Glauber dynamics of the Ising antiferromagnet in a field on the square lattice

Every site of the square lattice (each site has 4 neighbours) has a spin + or −. A configuration's weight has a factor 2/3 per bond with equal spins and 2 per +. At rate 1 each site is redrawn given the rest. Bound the generator's least nonzero decay rate Δ, for all large periodic systems whose sides are multiples of 6 cells.

All bounds and ranges are rounded outwards (lower limits down, upper ones up). The percentage width comes from the printed bounds.

Dobrushin's bound. A one-site difference between two coupled copies heals at rate 1. It spreads to a neighbour no faster than its influence, the total variation by which it changes that neighbour's law. So Δ ≥ 1 − Σ influence. Throughout, outside neighbours are treated as independent, even if shared or adjacent, which only adds cases. A site's law, as one neighbour (the partner) changes, with one row for each value of its odds:
other neighbours | odds +:− without the partner | P(+) if the partner is +, − | influence
+++ | 16:27 | 32/113, 8/17 | 360/1921
++− | 4:3 | 8/17, 2/3 | 10/51
+−− | 3:1 | 2/3, 9/11 | 5/33
−−− | 27:4 | 9/11, 81/89 | 90/979
Here 1 − (4·10/51) gives Δ ≥ 11/51.

Pairs. Minus the generator is a sum H of projectors hₓ = 1 − (conditional average over site x), which commute unless adjacent, so H² ≥ H + Σ{h,h′} over bonds. Also {h,h′} ≥ −c(h + h′), with c the two sites' maximal correlation given the rest. The largest distinct values:
their odds without each other | joint weights | c²
4:3, 4:3 | [[16,18], [18,9]] | 180²/(34·27·34·27) = 100/2601
So the largest c equals the largest influence, and this gains nothing on Dobrushin.

The coefficient of h may depend on the other sites, which h leaves alone. An exact check shows {h,h′} + ah + a′h′ ≥ 0 with these a, listed by the site's odds without its partner, for partner +, −:
16:27 → 0.18, 0.2; 27:4 → 0.09, 0.18; 4:3 → 0.18, 0.23; 3:1 → 0.14, 0.22
Over its bonds, a site's a add up to 4·0.18 = 0.72 amid ++++; 0.2 + 3·0.18 = 0.74 amid +++−; 2·0.23 + 2·0.14 = 0.74 amid ++−−; 0.09 + 3·0.22 = 0.75 amid +−−−; 4·0.18 = 0.72 amid −−−−. The largest possible sum is 0.75, so Δ ≥ 0.25.

Clusters. A semidefinite program shares the products in H² among the bonds and the connected sets of k sites, so that each set's Σb{h,h′} + Σah is ≥ 0 for every boundary. Then Δ ≥ 1 − Σa, summed over the sets that contain a site.
k | shapes | boundary cases | Δ ≥ (each a constant) | Δ ≥ (each a depends on the neighbours) | unknowns in the latter | seconds
2 | 1 | 10 | 0.215 | 0.280 | 8 | 0.02
3 | 1 | 40 | 0.225 | 0.293 | 27 | 0.07
4 | 3 | 149 | 0.239 | 0.297 | 61 | 1
5 | 4 | 663 | 0.270 | 0.301 | 153 | 40
Without the positive products of non-neighbours, k = 5 gives 0.295.

Upper bound. Δ ≤ ⟨H²⟩/⟨H⟩ for any test function. Take Σεₓuₓ, with u = 1, −1 on +, − and ε alternating in sign. With dₓ = hₓuₓ, the ratio is 1 + 2Σ_bonds Re(ε*ε′)⟨dd′⟩/Σ_sites |ε|²⟨d²⟩. Each average lies between its extremes over all boundary conditions of a surrounding patch:
patch | ⟨d²⟩ | ⟨dd′⟩ | Δ ≤
8 sites (0.01 s) | 0.708 to 0.887 | 0.119 to 0.167 | 0.464
10 sites (0.01 s) | 0.728 to 0.881 | 0.122 to 0.162 | 0.447
14 sites (0.03 s) | 0.751 to 0.872 | 0.127 to 0.157 | 0.418
20 sites (0.4 s) | 0.79 to 0.862 | 0.132 to 0.15 | 0.388
Per cell, the last is 1 + (−4·0.132)/(0.862). So 0.301 ≤ Δ ≤ 0.388, a width of 22% of the upper bound.